Low levels of a potential that changes its power in two dimensions, bounded by tangent power laws

In the continuum in two dimensions, H = −∇² + V(r) (ħ = 1, mass ½), with V(r) = 0.5r³/(1 + r). A level (n,ℓ) has n radial nodes and angular momentum ℓ. Bound (0,0), (0,1), (1,0), (0,2), (0,3), (1,2), (2,1), (1,3) and (3,0), with errors relative to each level's kinetic energy.

Bounds are rounded outwards (lower ones down, upper ones up). Errors and gaps come from the printed numbers.

Here V′ = 0.5r²(3 + 2r)/(1 + r)² is positive, and V″ = r(3 + 3r + r²)/(1 + r)³. If V is a convex function of h(r), each tangent c + a h lies below V and bounds every level from below, by min–max. Concavity gives upper bounds. Any contact radius t is valid. The tables round the best t, and give the tangent's a and c, the level in the potential a h, and the bound that results. Errors are measured from the middle of the node count's intervals, in the last table.

For h = r², rV″ − V′ = 0.5r²(3 + r)/(1 + r)³ is positive, so V is convex in h. Then a = 0.25t(3 + 2t)/(1 + t)² and c = −0.25t³/(1 + t)². The oscillator gives E ≥ c + M√a, with M = 4n + 2ℓ + 2. This is best where t³V′ = 0.5t⁵(3 + 2t)/(1 + t)² equals 0.5M².
level | M | t | a | c | level of a h | lower | error
(0,0) | 2 | 1.31 | 0.34492 | −0.1053 | 1.1746 | 1.069 | 6.7%
(0,1) | 4 | 1.8 | 0.378827 | −0.18597 | 2.46196 | 2.275 | 3.0%
(1,0) | 6 | 2.2 | 0.39746 | −0.2600 | 3.7827 | 3.522 | 3.9%
(0,2) | 6 | 2.2 | 0.39746 | −0.2600 | 3.7827 | 3.522 | 1.8%
(0,3) | 8 | 2.5 | 0.40816 | −0.3189 | 5.1110 | 4.792 | 1.2%
(1,2) | 10 | 2.8 | 0.41690 | −0.3801 | 6.4568 | 6.076 | 2.4%
(2,1) | 12 | 3 | 0.4219 | −0.422 | 7.794 | 7.37 | 2.8%
(1,3) | 12 | 3 | 0.421875 | −0.4219 | 7.7942 | 7.372 | 1.9%
(3,0) | 14 | 3.3 | 0.42834 | −0.486 | 9.163 | 8.67 | 2.9%

For h = r³, rV″ − 2V′ = −r³(2 + r)/(1 + r)³ is negative, so V is concave in h. Then a = (3 + 2t)/(6(1 + t)²) and c = t⁴/(6(1 + t)²). By scaling, E ≤ c + ε a^(2/5), where ε is a node-count bound for −∇² + r³.
level | ε | t | a | c | level of a h | upper | error
(0,0) | 2.1875 | 1.36 | 0.17117 | 0.1024 | 1.0797 | 1.183 | 12%
(0,1) | 4.79 | 1.85 | 0.13748 | 0.2404 | 2.1659 | 2.407 | 7.6%
(1,0) | 7.9392 | 2.3 | 0.11631 | 0.428 | 3.358 | 3.79 | 10%
(0,2) | 7.6472 | 2.2 | 0.12044 | 0.381 | 3.280 | 3.67 | 6.0%
(0,3) | 10.693 | 2.5 | 0.10884 | 0.531 | 4.404 | 4.94 | 4.6%
(1,2) | 14.416 | 2.9 | 0.09643 | 0.775 | 5.656 | 6.44 | 8.8%
(2,1) | 18.136 | 3.1 | 0.09122 | 0.916 | 6.959 | 7.88 | 10%
(1,3) | 17.805 | 3.1 | 0.09122 | 0.916 | 6.832 | 7.75 | 7.8%
(3,0) | 21.87 | 3.4 | 0.08437 | 1.150 | 8.134 | 9.29 | 11%

A validated node count gives the true levels. They are shown with the gap between the best bounds above, the uncertified kinetic energy and mean radius, and the local power 1 + rV″/V′ there:
level | E between | envelope gap | ⟨T⟩ | ⟨r⟩ | power
(0,0) | 1.1090 and 1.1091 | 19% | 0.602 | 1.15 | 2.36
(0,1) | 2.3121 and 2.3122 | 11% | 1.24 | 1.69 | 2.27
(1,0) | 3.5974 and 3.5975 | 14% | 1.92 | 1.93 | 2.25
(0,2) | 3.5554 and 3.5555 | 7.8% | 1.90 | 2.09 | 2.23
(0,3) | 4.8220 and 4.8221 | 5.8% | 2.57 | 2.42 | 2.20
(1,2) | 6.1534 and 6.1535 | 11% | 3.25 | 2.58 | 2.19
(2,1) | 7.480 and 7.481 | 13% | 3.94 | 2.74 | 2.18
(1,3) | 7.4461 and 7.4462 | 9.6% | 3.92 | 2.85 | 2.17
(3,0) | 8.803 and 8.804 | 13% | 4.62 | 2.92 | 2.17

Of the eight steps between these levels in order of energy, the envelopes prove (0,0) < (0,1), (0,1) < (0,2), (1,0) < (0,3), (0,3) < (1,2), (1,2) < (1,3) and (2,1) < (3,0).